Certified correlations of a spin-(½, ½, ½, 3/2) Heisenberg strip with four sites, one triangle and one pendant spin per cell

Each cell n ∈ ℤ has spins aₙ, bₙ, cₙ and dₙ of lengths ½, ½, ½ and 3/2 (ħ = 1), and

H = Σₙ [aₙ·bₙ + bₙ·cₙ + aₙ·cₙ + bₙ·dₙ + cₙ·aₙ₊₁].

Bound the mean of O = aₙ·bₙ, averaged over n, in every ground state, and then other correlations.

Bounds, including those on probabilities, are rounded outwards (lower ones down, upper ones up). Widths and probabilities come from the printed bounds.

The spectrum of O runs from −0.75 to 0.25. A matrix-product state of bond dimension χ = 48 has energy at most U = −2.2478 per cell. A ground state of H is a trial state for H + tΣₙO, so if that operator's energy is at least L(t), then t⟨O⟩ ≥ L(t) − U.

For t = 1, that operator is the sum of the translates of

K = 2 a₂·b₂ + b₂·c₂ + a₂·c₂ + b₂·d₂ + c₁·a₂.

The cluster also holds d₁, which this operator leaves free but the sectors count. The lowest sectors of K begin at −2.537 for total spin 0, −2.537 for 1, −2.537 for 2 and −2.537 for 3. So ⟨O⟩ ≥ (−2.537 + 2.2478)/1 ≥ −0.290.

For t = −0.5, take

K = 0.5 a₁·b₁ + b₁·c₁ + a₁·c₁ + b₁·d₁ + c₁·a₂.

The sectors of K begin at −2.298 for total spin ½, −2.3003 for 3/2, −1.165 for 5/2 and 1.625 for 7/2. So ⟨O⟩ ≤ (−2.301 + 2.2478)/(−0.5) ≤ 0.107.

Averaged over translations, any state's density matrix on the consecutive sites a₁, b₁, c₁, d₁, a₂, b₂, c₂, d₂, a₃ (written a₁…a₃) has equal marginals on its first and last five spins. Minimizing the energy over all such matrices, at round values of t picked with hindsight from the optimization below, gives:

t | L(t) | ⟨O⟩
−1 | −2.307 | ≤ 0.060
−0.5 | −2.244 | ≤ −0.007
−0.2 | −2.2531 | ≤ 0.027
0.2 | −2.3024 | ≥ −0.273
0.5 | −2.363 | ≥ −0.231
1 | −2.507 | ≥ −0.260

With t optimized for each side, and shown rounded, the interval closes as follows. Each row rests on separate certificates, which are not printed. Widths are fractions of the operator's spectral range.

best cluster tried of each length, by L(0) | L(0) | best t (lower, upper) | ⟨O⟩ | width | time
a₁…a₂ | −2.382 | 1.076, −0.507 | −0.522 to 0.103 | 63% | 0.3 s
c₁…d₂ | −2.361 | 0.90, −1.56 | −0.279 to 0.169 | 45% | 0.2 s
a₁…c₂ | −2.321 | 0.76, −0.586 | −0.311 to 0.093 | 40% | 0.2 s
a₁…d₂ | −2.318 | 0.766, −0.697 | −0.265 to 0.090 | 36% | 0.4 s
a₁…a₃ | −2.274 | 0.48, −0.42 | −0.230 to −0.013 | 22% | 0.8 s

Without any U, a₁…a₃ allows −0.75 to 0.25; with U = −1.37499 (χ = 1), −0.691 to 0.25; with U = −1.875 (χ = 2), −0.532 to 0.249; with U = −2.202 (χ = 4), −0.301 to 0.082; with U = −2.2432 (χ = 8), −0.239 to −0.003.

The same method bounds other means. The last two columns, from the density matrix that gives L(0) and from the trial state, are uncertified.

operator | spectral range | proved on a₁…a₃ | width | at L(0) | trial state
aₙ·bₙ | 1 | −0.230 to −0.013 | 22% | −0.124 | −0.134
aₙ·cₙ | 1 | −0.467 to −0.086 | 38% | −0.271 | −0.178
bₙ·dₙ | 2 | −1.243 to −1.126 | 5.9% | −1.202 | −1.191
cₙ·aₙ₊₁ | 1 | −0.674 to −0.425 | 25% | −0.575 | −0.610
cₙ·dₙ | 2 | −0.120 to 0.417 | 27% | 0.206 | 0.276
dₙ·aₙ₊₁ | 2 | −0.476 to 0.198 | 34% | −0.202 | −0.293
dₙ·bₙ₊₁ | 2 | −0.497 to 0.710 | 60% | 0.421 | 0.437
bₙ·aₙ₊₁ | 1 | −0.043 to 0.156 | 20% | 0.073 | 0.100
dₙ·cₙ₊₁ | 2 | −0.484 to 0.516 | 50% | −0.112 | −0.084

These averages over n have consequences. The spins bₙ and dₙ are entangled for at least some n, as −1.126 < −0.75, the limit for separable states. The spins cₙ and aₙ₊₁ are entangled for at least some n, as −0.425 < −0.25, and form a singlet with mean probability 67.5 to 92.4%. The signs of ⟨cₙ·dₙ⟩, ⟨dₙ·aₙ₊₁⟩, ⟨dₙ·bₙ₊₁⟩, ⟨bₙ·aₙ₊₁⟩ and ⟨dₙ·cₙ₊₁⟩ stay open.